20 strictly correlated electrons in a Gaussian dot

In the continuous plane, 20 electrons have a density ρ ∝ exp(−r²). Pairs at distance d repel with w = 1/d. V is the least mean repulsion of any plan, a joint distribution of the 20 positions with density ρ.

Bounds on V and on integrals are rounded outwards (lower ones down, upper ones up), and percentages come from the printed numbers unless stated otherwise. The tangent's constant term is rounded down.

For a closed-form bound, project each position stereographically to a unit vector X in three dimensions, with r = 0.68 on the equator. Then 1/d = cc′/|X − X′| for c² = 1.36/(0.4624 + r²). By its tangent in |X − X′|² near 1.45², 1/|X − X′| is at least 0.7064 + 0.328 X·X′. The pair sums are squares of Σc and ΣcX less self-terms, and a mean square is at least the squared mean. With ∫ρc ≥ 22.07, ∫ρc² ≤ 26.27 and |∫ρcX| ≥ 0.54, this gives V ≥ ½[0.7064(22.07² − 26.27) + 0.328(0.54² − 26.27)] ≥ 158.

Upper bounds. The mean number N(r) within r is 1, 2, … at r = 0.226, 0.325, 0.403, 0.472, 0.536, 0.597, 0.656, 0.715, 0.773, 0.833, 0.894, 0.957, 1.02, 1.10, 1.18, 1.27, 1.38, 1.52, 1.73. Cut ρ into 2000 thin annuli of equal weight, deal them into 100 equally likely configurations, optimize each one's angles and rotate it at random. Placing electrons at N(r) = t, 1 + t, 2 + t, … for 0 < t < 1 gives V ≤ 185.745, the zigzag t, 2 − t, 2 + t, 4 − t, 4 + t, … gives 185.557, and annealing the deal gives 185.384 (11 s).

Lower bounds. Suppose w ≥ g = u(r) + u(r′) + Σ_{l≤L} K_l(r, r′) cos lθ at all radii and mutual angles θ, where each kernel K_l is positive semidefinite. Summed over all pairs and self-pairs, its term is a sum of squared multipole moments, which average at least those of ρ (zero for l > 0). So V ≥ 19∫ρu + ½∬ρρK₀ − ½Σ∫ρK_l(r, r). A semidefinite program finds g in 20 radial splines, and interval arithmetic checks it everywhere, lowering it slightly where needed. Gaps to the best plan are relative to its repulsion:
L | unknowns | V ≥ | gap | time | g at r = r′ = 0.83
0 | 210 | 125.006 | 33% | 6 s | 0.602
1 | 420 | 160.735 | 13% | 9 s | 0.850 + 0.372 cos θ
2 | 630 | 174.554 | 5.8% | 9 s | 0.996 + 0.586 cos θ + 0.192 cos 2θ
3 | 840 | 180.639 | 2.6% | 9 s | 1.093 + 0.730 cos θ + 0.307 cos 2θ + 0.105 cos 3θ
4 | 1050 | 183.385 | 1.1% | 13 s | 1.165 + 0.845 cos θ + 0.401 cos 2θ + 0.180 cos 3θ + 0.062 cos 4θ
6 | 1470 | 185.047 | 0.18% | 16 s | 1.246 + 0.981 cos θ + 0.513 cos 2θ + 0.273 cos 3θ + 0.135 cos 4θ + 0.057 cos 5θ + 0.018 cos 6θ
8 | 1890 | 185.210 | 0.094% | 20 s | 1.272 + 1.023 cos θ + 0.551 cos 2θ + 0.304 cos 3θ + 0.161 cos 4θ + 0.079 cos 5θ + 0.033 cos 6θ + 0.011 cos 7θ + 0.002 cos 8θ
12 | 2730 | 185.217 | 0.090% | 46 s | 1.270 + 1.021 cos θ + 0.549 cos 2θ + 0.303 cos 3θ + 0.160 cos 4θ + 0.078 cos 5θ + 0.033 cos 6θ + 0.011 cos 7θ + 0.002 cos 8θ + 0.001 cos 9θ + 0.001 cos 10θ + 0.001 cos 11θ
Terms of g under 0.0005 in size are left out.

So 185.217 ≤ V ≤ 185.384. What follows is uncertified. In the best plan, multipole fluctuations account for 3% of the unrounded gap (l = 0), 4% (l = 1), 8% (l = 2), 5% (l = 3), 4% (l = 4) and 5% (l = 5). The rest is any other l, w − g on the plan's pairs, and discretization.

The bound's derivative approximates the Kantorovich potential v = δV/δρ; a trap −v would balance the repulsion. The last three columns are averages over the best plan, for an electron at r and for the count within r:
r | N(r) | ρ | v − v(2.1) | r² × outward force | distance to nearest neighbour | count's variance
0.1 | 0.20 | 6.3 | 18.5 | 0.03 | 0.42 | 0.2
0.17 | 0.57 | 6.2 | 18.3 | 0.12 | 0.42 | 0.2
0.38 | 2.69 | 5.5 | 16.7 | 1.36 | 0.42 | 0.3
0.52 | 4.74 | 4.9 | 15.2 | 3.18 | 0.44 | 0.6
0.65 | 6.89 | 4.2 | 13.6 | 5.55 | 0.47 | 0.6
0.77 | 8.95 | 3.5 | 12.0 | 8.04 | 0.48 | 0.8
0.9 | 11.10 | 2.8 | 10.3 | 10.81 | 0.54 | 0.2
1 | 12.64 | 2.3 | 8.99 | 12.76 | 0.58 | 1.3
1.2 | 15.26 | 1.5 | 6.58 | 16.07 | 0.62 | 0.8
1.4 | 17.18 | 0.90 | 4.55 | 17.90 | 0.73 | 0.6
1.9 | 19.46 | 0.17 | 0.987 | 19.64 | 1.1 | 0.2
2.1 | 19.76 | 0.077 | 0 | 19.73 | 1.2 | 0.2

How closely the rounded series for g follow w at r = r′ = 0.83 (rounded and not yet lowered, they can slightly exceed it):
θ | w | L = 1 | L = 2 | L = 4 | L = 12
15° | 4.615 | 1.209 | 1.728 | 2.487 | 3.040
30° | 2.328 | 1.172 | 1.599 | 2.066 | 2.239
45° | 1.574 | 1.113 | 1.410 | 1.573 | 1.572
60° | 1.205 | 1.036 | 1.193 | 1.176 | 1.199
75° | 0.990 | 0.946 | 0.981 | 0.940 | 0.990
90° | 0.852 | 0.850 | 0.804 | 0.826 | 0.849
105° | 0.759 | 0.754 | 0.678 | 0.757 | 0.759
120° | 0.696 | 0.664 | 0.607 | 0.691 | 0.696
150° | 0.624 | 0.528 | 0.585 | 0.603 | 0.623
180° | 0.602 | 0.478 | 0.602 | 0.603 | 0.600

Each program's dual is a relaxed pair distribution. In any plan 20 + 2⟨Σ_{i<j} cos lθ⟩ is a mean square, but these distributions need to keep it nonnegative only for l ≤ L:
l | L = 1 | L = 2 | L = 4 | L = 12 | plan
1 | 0.1 | 0.2 | 0.1 | 0.2 | 0.2
2 | −351 | 0.4 | 0.5 | 0.3 | 0.4
3 | 76 | −337 | 3 | 2.5 | 2.1
4 | 372 | 91 | 1.1 | 5 | 5
5 | −68 | 50 | −267 | 1.2 | 2.0
6 | −302 | 332 | 118 | 16 | 14